Ground-state bootstrap of a soft mode with two components

On the whole of ℝ², with ħ = 1, H = ½(p_x² + p_y²) + V and
  V = 2(x² + y²) + 0.25(x² + y²)² − x²y² + 0.5(x² + y²)³ + 0.5(x + y) − 0.5x.
Bound the ground energy E₀ on both sides.

Bounds, including derived ones, are rounded outwards (lower ones down, upper ones up). Widths and growth factors come from the printed numbers, and keep two significant digits.

Expanded, V = 0.5x⁶ + 1.5x⁴y² + 1.5x²y⁴ + 0.5y⁶ + 0.25x⁴ − 0.5x²y² + 0.25y⁴ + 2x² + 2y² + 0.5y. The ground state is invariant under x → −x. The partial derivatives of V are
  V_x = 3x⁵ + 6x³y² + 3xy⁴ + x³ − xy² + 4x
  V_y = 3x⁴y + 6x²y³ + 3y⁵ − x²y + y³ + 4y + 0.5
Stationarity, ⟨[H, O]⟩ = 0, gives
  O = xp_x: ⟨p_x²⟩ = 3⟨x⁶⟩ + 6⟨x⁴y²⟩ + 3⟨x²y⁴⟩ + ⟨x⁴⟩ − ⟨x²y²⟩ + 4⟨x²⟩
  O = yp_y: ⟨p_y²⟩ = 3⟨x⁴y²⟩ + 6⟨x²y⁴⟩ + 3⟨y⁶⟩ − ⟨x²y²⟩ + ⟨y⁴⟩ + 4⟨y²⟩ + 0.5⟨y⟩
  O = p_y: 3⟨x⁴y⟩ + 6⟨x²y³⟩ + 3⟨y⁵⟩ − ⟨x²y⟩ + ⟨y³⟩ + 4⟨y⟩ + 0.5 = 0
So E₀ = ⟨ε⟩, with ε = 2x⁶ + 6x⁴y² + 6x²y⁴ + 2y⁶ + 0.75x⁴ − 1.5x²y² + 0.75y⁴ + 4x² + 4y² + 0.75y.

Every state has ⟨O†O⟩ ≥ 0, and the ground state also has ⟨O†[H, O]⟩ ≥ 0, as O cannot lower its energy. For O = ∂_x + W, with a polynomial W, these are ⟨P⟩ ≥ 0 and ⟨N⟩ ≥ 0, where
  P = xV_x + W² − W_x, N = ½V_xx − 2WV_x + 0.5|∇W|², and likewise in the other variables.

From below:
  O = ∂_x + 2.2x + 0.4x³ + 0.2xy²: P₁ = 3.16x⁶ + 6.16x⁴y² + 3.04x²y⁴ + 2.76x⁴ − 0.12x²y² + 7.64x² − 0.2y² − 2.2
  O = ∂_y + 0.2 + 2.2y + 0.2x²y + 0.4y³: P₂ = 3.04x⁴y² + 6.16x²y⁴ + 3.16y⁶ − 0.12x²y² + 2.76y⁴ + 0.08x²y + 0.16y³ − 0.2x² + 7.64y² + 1.38y − 2.16
  ε − 0.503P₁ − 0.503P₂ = 0.41052x⁶ + 1.3724x⁴y² + 1.3724x²y⁴ + 0.41052y⁶ − 0.63828x⁴ − 1.37928x²y² − 0.63828y⁴ − 0.04024x²y − 0.08048y³ + 0.25768x² + 0.25768y² + 0.05586y + 2.19308
This equals 2.188 + Σ vᵀGv, where the positive pivots of G's Gaussian elimination show that it is a sum of squares:
  v = (y³, x²y, y², y, 1), G = [0.41052, 0.2937, 0, −0.323, −0.0353; 0.2937, 0.3064, 0, −0.24664, −0.02012; 0, 0, 0.00772, −0.00494, −0.00158; −0.323, −0.24664, −0.00494, 0.26084, 0.02793; −0.0353, −0.02012, −0.00158, 0.02793, 0.00508], pivots ≈ 0.41, 0.096, 0.0077, 0.0010, 0.0014
  v = (xy², x³, x), G = [0.785, 0.533, −0.443; 0.533, 0.41052, −0.31914; −0.443, −0.31914, 0.25768], pivots ≈ 0.79, 0.049, 7.6×10⁻⁴
Hence E₀ ≥ 2.188.

From above:
  O = ∂_x + 2.7x: N₃ = −16.2x⁶ − 32.4x⁴y² − 16.2x²y⁴ + 2.1x⁴ + 14.4x²y² + 1.5y⁴ − 20.1x² − 0.5y² + 5.645
  O = ∂_y + 2.8y: N₄ = −16.8x⁴y² − 33.6x²y⁴ − 16.8y⁶ + 1.5x⁴ + 14.6x²y² + 1.9y⁴ − 0.5x² − 20.9y² − 2.8y + 5.92
  −ε − 0.22N₃ − 0.21N₄ + 0.03V_y = 1.564x⁶ + 4.656x⁴y² + 4.62x²y⁴ + 1.528y⁶ + 0.09x⁴y + 0.18x²y³ + 0.09y⁵ − 1.527x⁴ − 4.734x²y² − 1.479y⁴ − 0.03x²y + 0.03y³ + 0.527x² + 0.499y² − 0.042y − 2.4701
This equals −2.54 + Σ vᵀGv:
  v = (y³, x²y, y², x², y, 1), G = [1.528, 1.36, 0.045, 0.031, −0.98, 0.018; 1.36, 2.596, 0.059, 0.045, −1.33, 0.012; 0.045, 0.059, 0.481, −0.063, −0.003, −0.142; 0.031, 0.045, −0.063, 0.199, −0.027, −0.043; −0.98, −1.33, −0.003, −0.027, 0.783, −0.021; 0.018, 0.012, −0.142, −0.043, −0.021, 0.0699], pivots ≈ 1.5, 1.4, 0.48, 0.19, 0.0010, 0.0067
  v = (xy², x³, x), G = [1.9, 1.03, −0.974; 1.03, 1.564, −0.863; −0.974, −0.863, 0.613], pivots ≈ 1.9, 1.0, 0.0021
Hence E₀ ≤ 2.54.

Give weight 1 to x and y and weight 3 to each momentum. Both conditions, for all O up to a total weight, and stationarity, for products of two such O, form a semidefinite program in the moments. Its least and greatest ⟨H⟩ bound E₀, and its duals are checked exactly. The width between the bounds is relative to the zero-point energy, E₀ − min V ≈ 2.27.

constraints | free moments | lower | upper | width | seconds
⟨V⟩ with position moments only | 15 | −0.0312 | none | — | 0.01
weight 3, without ⟨O†[H, O]⟩ ≥ 0 | 14 | 2.197 | none | — | 0.02
weight 3 (12 operators) | 19 | 2.197 | 2.43 | 0.10 | 0.04
weight 4 (21 operators) | 34 | 2.2307 | 2.2482 | 0.0077 | 0.08
weight 5 (33 operators) | 52 | 2.23951 | 2.24031 | 3.5×10⁻⁴ | 0.2
weight 6 (51 operators) | 70 | 2.2397395 | 2.239769 | 1.3×10⁻⁵ | 0.8
weight 7 (75 operators) | 97 | 2.23974733 | 2.23974737 | 1.8×10⁻⁸ | 3

Trial states give E₀ ≤ 2.2424 (Hartree product) and E₀ ≤ 2.23974735 (44 oscillator states a variable). The bootstrap's upper bound passes the first at weight 5.

With constraints left out at weight 5, each bound's distance from the opposite end of the best interval, [2.23974733, 2.23974735], grows by the factor in brackets:

restriction | lower | upper
momenta appear in no product | 2.2364 (×14) | 2.41 (×300)
no O above weight 3 mixes variables | 2.227 (×54) | 2.279 (×70)
⟨O†O⟩ only without momenta | 1.82 (×1800) | 2.321 (×140)
⟨O†[H, O]⟩ ≥ 0 only to weight 4, stationarity kept | 2.23945 (×1.3) | 2.2449 (×9.2)
no O of weight 5 acts on y | 2.2339 (×25) | 2.2467 (×12)

The same constraints bound other means. The further columns are uncertified.

mean of | certified at weight 5 | a loose optimum at weight 3, without ⟨O†[H, O]⟩ ≥ 0 | Hartree product state
y | [−0.07603, −0.07571] | −0.079 | −0.075
x² | [0.19459, 0.19487] | 0.1991 | 0.19
y² | [0.19958, 0.19988] | 0.20 | 0.20
x²y² | [0.03693, 0.03711] | 0.041 | 0.039
x⁴ | [0.10633, 0.10657] | 0.1181 | 0.11
p_x² | [1.29655, 1.29739] | 1.26 | 1.30

The loose optimum has ⟨x⁴⟩/⟨x²⟩² = 2.98, while the true ratio is in [2.800, 2.815]. O = x + 0.01xy − 0.08x³ − 0.06xy² has zero mean, ⟨O[H, O]⟩ ≤ 0.4448 and ⟨O²⟩ ≥ 0.1736, so E₁ − E₀ ≤ 2.563 (diagonalization gives 2.560). The variance of y is at least 0.193, so the dipole sum rule makes its polarizability at least 4 × 0.193² ≥ 0.148.